A sum of squares for six Majorana fermions with seven couplings

The γᵢ are Hermitian, with γᵢγⱼ + γⱼγᵢ = 2δᵢⱼ, and act on 8 states, of both fermion parities. A string is a Hermitian product such as iγ₁γ₂, and squares to 1. Enclose the lowest eigenvalue E₀ of
  (a) H = −iγ₁γ₆ + iγ₂γ₆ − γ₁γ₂γ₃γ₄ − γ₁γ₂γ₅γ₆ + γ₁γ₃γ₄γ₅ − γ₁γ₄γ₅γ₆ + γ₂γ₃γ₄γ₅
  (b) H = iγ₁γ₆ + iγ₂γ₆ + 2γ₁γ₂γ₃γ₄ − 2γ₁γ₂γ₅γ₆ − 2γ₁γ₃γ₄γ₅ − γ₁γ₄γ₅γ₆ − 2γ₂γ₃γ₄γ₅
  (c) H = iγ₁γ₆ + iγ₂γ₆ − γ₁γ₂γ₃γ₄ + γ₁γ₂γ₅γ₆ + γ₁γ₃γ₄γ₅ + γ₁γ₄γ₅γ₆ + γ₂γ₃γ₄γ₅

Bounds are rounded outwards (lower ones down, upper ones up). Unless stated otherwise, percentages come from the rounded numbers as printed.

(a) Giving each term its own lowest eigenvalue, E₀ ≥ −7. The aim is to write the energy as a constant plus squares A†A, whose means cannot be negative. Take
  A₁ = 8γ₁γ₂γ₅γ₆ + γ₃γ₆ + 3iγ₁γ₅ + 3iγ₂γ₅ − 3γ₁γ₃γ₄γ₆ + 2γ₂γ₃γ₄γ₆ + 3γ₃γ₄γ₅γ₆
    A₁†A₁ = 105 + 16γ₁γ₂γ₃γ₅ + 48iγ₂γ₆ − 48iγ₁γ₆ + 48γ₂γ₃γ₄γ₅ + 32γ₁γ₃γ₄γ₅ − 48γ₁γ₂γ₃γ₄ − 30iγ₁γ₂γ₃γ₄γ₅γ₆
  A₂ = 2γ₁ + 2γ₁γ₂γ₄ − γ₂γ₃γ₅ − 3γ₂γ₅γ₆
    A₂†A₂ = 18 − 4γ₁γ₂γ₃γ₅ − 12γ₁γ₂γ₅γ₆ + 4γ₁γ₃γ₄γ₅ − 12γ₁γ₄γ₅γ₆
Let W = A₁†A₁ + 4A₂†A₂, and compare it with the energy term by term:
operator | coefficient in W | in 48H
iγ₁γ₆ | −48 | −48
iγ₂γ₆ | 48 | 48
γ₁γ₂γ₃γ₄ | −48 | −48
γ₁γ₂γ₅γ₆ | 4·(−12) = −48 | −48
γ₁γ₃γ₄γ₅ | 32 + 4·4 = 48 | 48
γ₁γ₄γ₅γ₆ | 4·(−12) = −48 | −48
γ₂γ₃γ₄γ₅ | 48 | 48
γ₁γ₂γ₃γ₅ | 16 + 4·(−4) = 0 | 0
iγ₁γ₂γ₃γ₄γ₅γ₆ | −30 | 0
1 | 105 + 4·18 = 177 | 0
So 48H = W − 177 + 30iγ₁γ₂γ₃γ₄γ₅γ₆. As ⟨W⟩ ≥ 0 and no string's mean exceeds 1 in size, E₀ ≥ (−177 − 30)/48 = −69/16 = −4.3125.

For an upper bound, start from the state with iγ₃γ₄ = iγ₂γ₅ = −1, iγ₁γ₆ = 1. With c = cos θ and s = sin θ, U = exp(iθG/2) has U†PU = cP + i·sPG if P anticommutes with G. Apply U in turn for
  G = iγ₁γ₂, c₁ = 21/29, s₁ = −20/29
  G = iγ₂γ₄, c₂ = 12/13, s₂ = 5/13
  G = iγ₁γ₅, c₃ = 15/17, s₃ = −8/17
Only products of the fixed strings have nonzero means in the starting state, so ⟨iγ₁γ₆⟩ = c₁c₃ = 315/493, ⟨iγ₂γ₆⟩ = ⟨γ₁γ₃γ₄γ₅⟩ = s₁c₂ = −240/377, ⟨γ₁γ₂γ₃γ₄⟩ = −c₁s₃ = 168/493, ⟨γ₁γ₂γ₅γ₆⟩ = c₂ = 12/13, ⟨γ₁γ₄γ₅γ₆⟩ = s₂ = 5/13, ⟨γ₂γ₃γ₄γ₅⟩ = −c₁c₃ = −315/493. This gives ⟨H⟩ = −315/493 − 240/377 − 168/493 − 12/13 − 240/377 − 5/13 − 315/493 ≤ −4.1995.

Hence −4.3125 ≤ E₀ ≤ −4.1995, a gap of 2.7% of the trial energy's depth below the spectrum's mean (at 0). Numerically (uncertified) E₀ ≈ −4.2992, so the upper bound has 88% of the slack. Of the unrounded lower bound's slack in the ground state, in shares rounded to add up, the squares in turn hold 29%, 71%, and the leftover terms 0%.

(b) Term by term, E₀ ≥ −11. Take
  A₁ = 4γ₁γ₄γ₅γ₆ + 2γ₃γ₆ − iγ₄γ₅ − iγ₁γ₂γ₄γ₅ + 2γ₁γ₂γ₃γ₆ − 2γ₂γ₃γ₅γ₆
    A₁†A₁ = 30 − 16γ₁γ₃γ₄γ₅ + 8iγ₁γ₆ + 8iγ₂γ₆ − 16γ₂γ₃γ₄γ₅ + 16γ₁γ₂γ₃γ₄
  A₂ = 2γ₆ + 2γ₁γ₂γ₅ + γ₁γ₄γ₅
    A₂†A₂ = 9 − 8γ₁γ₂γ₅γ₆ − 4γ₁γ₄γ₅γ₆
Let W = A₁†A₁ + 2A₂†A₂:
operator | in W | in 8H
iγ₁γ₆ | 8 | 8
iγ₂γ₆ | 8 | 8
γ₁γ₂γ₃γ₄ | 16 | 16
γ₁γ₂γ₅γ₆ | 2·(−8) = −16 | −16
γ₁γ₃γ₄γ₅ | −16 | −16
γ₁γ₄γ₅γ₆ | 2·(−4) = −8 | −8
γ₂γ₃γ₄γ₅ | −16 | −16
1 | 30 + 2·9 = 48 | 0
So 8H = W − 48. As ⟨W⟩ ≥ 0, E₀ ≥ −6.

For an upper bound, start from the state with iγ₃γ₄ = iγ₁γ₆ = −1, iγ₂γ₅ = 1. Apply U in turn for
  G = iγ₁γ₅, c₁ = 4/5, s₁ = −3/5
  G = iγ₂γ₄, c₂ = 15/17, s₂ = 8/17
  G = iγ₁γ₂, c₃ = 24/25, s₃ = −7/25
Then ⟨iγ₁γ₆⟩ = −c₁c₃ = −96/125, ⟨iγ₂γ₆⟩ = ⟨γ₁γ₃γ₄γ₅⟩ = −c₁s₃ = 28/125, ⟨γ₁γ₂γ₃γ₄⟩ = s₁ = −3/5, ⟨γ₁γ₂γ₅γ₆⟩ = c₂ = 15/17, ⟨γ₁γ₄γ₅γ₆⟩ = s₂c₃ = 192/425, ⟨γ₂γ₃γ₄γ₅⟩ = c₁c₃ = 96/125. This gives ⟨H⟩ = −96/125 + 28/125 + 2·(−3/5) − 2·(15/17) − 2·(28/125) − 192/425 − 2·(96/125) ≤ −5.9444.

Hence −6 ≤ E₀ ≤ −5.9444, a gap of 0.94% of the trial energy's depth below the spectrum's mean (at 0). Numerically E₀ ≈ −5.9677, so the lower bound has 58% of the slack. The squares hold 37%, 63%.

(c) Term by term, E₀ ≥ −7. Take
  A₁ = 2γ₁ + 2γ₂ + 2iγ₆ + γ₁γ₃γ₄ − γ₂γ₃γ₄ + 2γ₃γ₄γ₅
    A₁†A₁ = 18 + 8iγ₁γ₆ − 8γ₁γ₂γ₃γ₄ + 8γ₁γ₃γ₄γ₅ + 8iγ₂γ₆ + 8γ₂γ₃γ₄γ₅
  A₂ = 3iγ₂γ₄γ₅ + 2iγ₁γ₂γ₆ − 2iγ₁γ₄γ₆
    A₂² = 17 + 12γ₁γ₄γ₅γ₆ + 12γ₁γ₂γ₅γ₆
Let W = 3A₁†A₁ + 2A₂²:
operator | in W | in 24H
iγ₁γ₆ | 3·8 = 24 | 24
iγ₂γ₆ | 3·8 = 24 | 24
γ₁γ₂γ₃γ₄ | 3·(−8) = −24 | −24
γ₁γ₂γ₅γ₆ | 2·12 = 24 | 24
γ₁γ₃γ₄γ₅ | 3·8 = 24 | 24
γ₁γ₄γ₅γ₆ | 2·12 = 24 | 24
γ₂γ₃γ₄γ₅ | 3·8 = 24 | 24
1 | 3·18 + 2·17 = 88 | 0
So 24H = W − 88. Thus E₀ ≥ −11/3 ≥ −3.6667.

For an upper bound, start from the state with iγ₂γ₃ = iγ₄γ₅ = iγ₁γ₆ = −1. Apply U in turn for
  G = iγ₂γ₄, c₁ = 21/29, s₁ = −20/29
  G = iγ₁γ₅, c₂ = 15/17, s₂ = −8/17
Then ⟨iγ₁γ₆⟩ = ⟨γ₂γ₃γ₄γ₅⟩ = −c₂ = −15/17, ⟨iγ₂γ₆⟩ = ⟨γ₁γ₃γ₄γ₅⟩ = 0, ⟨γ₁γ₂γ₃γ₄⟩ = −s₂ = 8/17, ⟨γ₁γ₂γ₅γ₆⟩ = s₁ = −20/29, ⟨γ₁γ₄γ₅γ₆⟩ = −c₁ = −21/29. This gives ⟨H⟩ = −15/17 − 8/17 − 20/29 − 21/29 − 15/17 = −1799/493 ≤ −3.6490.

Hence −3.6667 ≤ E₀ ≤ −3.6490, a gap of 0.49% of the trial energy's depth below the spectrum's mean (at 0). Numerically E₀ ≈ −3.6503, so the lower bound has 93% of the slack. The squares hold 85%, 15%.